Ising network of six spins with a mode that reaches one spin

With Pauli matrices X, Y, Z, and no cut-off on the quanta, whose energy is the unit,
H = h + a†a + gV(a + a†), g = 0.8,
h = 0.5(X₁ + X₂ + X₃ + X₄ + X₅ + X₆) + 0.25(Z₁Z₂ + Z₁Z₃ + Z₁Z₄ + Z₁Z₆ + Z₂Z₃ + Z₂Z₄ + Z₂Z₅ + Z₂Z₆ + Z₃Z₄ + Z₃Z₅ + Z₄Z₅ + Z₄Z₆ + Z₅Z₆),
V = Z₃.
Enclose the lowest energy E.

Bounds are rounded outwards (lower ones down, upper ones up). Gaps come from the printed numbers.

h has the lowest level −3.264. With |A|² = A†A, dropping |a + gV|² leaves h − 0.64V² ≥ −3.905, where
V² = 1.
The bound ignores the commutators
C = [h, V] = −iY₃,
D = [V, C] = −2X₃,
C†C = 1.

Eigenstates have ⟨[H, Va]⟩ = ⟨(C − V)a − gV²⟩ = 0. Adding cg times this and its adjoint turns the square into |a + g(1 − c)V − gcC|², and leaves h − g²[(1 + c²)V² − c(1 − c)D + c²C†C]. Its lowest level, a lower bound on E for any c, is at least −3.784 at c = 0.15, −3.769 at 0.2, −3.767 at 0.25, −3.777 at 0.3 and −3.833 at 0.4 (near the best of eleven values tried, 20 ms in all). For c = 0.25 the operator is
h − 0.68V² + 0.12D − 0.04C†C = −0.72 + 0.5(X₁ + X₂ + X₄ + X₅ + X₆) + 0.26X₃ + 0.25(Z₁Z₂ + Z₁Z₃ + Z₁Z₄ + Z₁Z₆ + Z₂Z₃ + Z₂Z₄ + Z₂Z₅ + Z₂Z₆ + Z₃Z₄ + Z₃Z₅ + Z₄Z₅ + Z₄Z₆ + Z₅Z₆).

The adiabatic bound works with the coordinate q = (a + a†)/2 instead. The zero-point energy of an oscillator of frequency κ gives a†a ≥ (1 − κ²)q² − (1 − κ)/2, and what is left can be minimized at each q. The lowest level of h + 1.6qV is concave in q, so it lies above its chords, and its slope is at most 1.6 in size. At q = 0, ±0.2, …, ±1 it is at least −3.265, −3.376, −3.614, −3.896, −4.193, −4.499. With κ = 0.35 the worst piece is −2.969 − 1.53q + 0.8775q² − 0.325, at q ≈ 0.872, so E ≥ −3.961. A finer and wider grid gives −3.961 at κ = 0.35, and a coherent state at q = 0.75 gives E ≤ −3.555.

Ritz gives −3.560 with 1 quantum, −3.641 with 2 and −3.66897 with 4. From below, E ≥ x if every 64×64 pivot Fₙ = h + n − x − (n + 1)g²VFₙ₊₁⁻¹V is positive, where a completed square shows Fₙ ≥ n/2 for large n. With that and Ritz at 16 quanta, E is in [−3.6698430, −3.6698429] (0.1 s). Relative to the shift from h's level (≈ 0.406) the gaps are 58% (square), 24% (commutator) and 72% (adiabatic).

uncertified means | h | D
lowest level at c = 0 | −3.26 | 1.86
at c = 0.25 | −3.26 | 1.76
Ritz state, with ⟨a†a⟩ ≈ 0.37 | −3.10 | 1.13

As g varies, with the lower bounds on the left:
g | square | commutator (c) | adiabatic (κ) | E | coherent state
0.2 | −3.305 | −3.296 (0.25) | −3.315 (0.9) | [−3.287, −3.286] | −3.264
0.4 | −3.425 | −3.389 (0.25) | −3.453 (0.7) | [−3.354, −3.353] | −3.264
0.6 | −3.625 | −3.546 (0.25) | −3.670 (0.5) | [−3.477, −3.476] | −3.330
0.8 | −3.905 | −3.767 (0.25) | −3.961 (0.35) | [−3.670, −3.669] | −3.555
1.2 | −4.705 | −4.417 (0.2) | −4.769 (0.15) | [−4.343, −4.342] | −4.310
1.6 | −5.825 | −5.473 (0.1) | −5.890 (0.1) | [−5.420, −5.419] | −5.413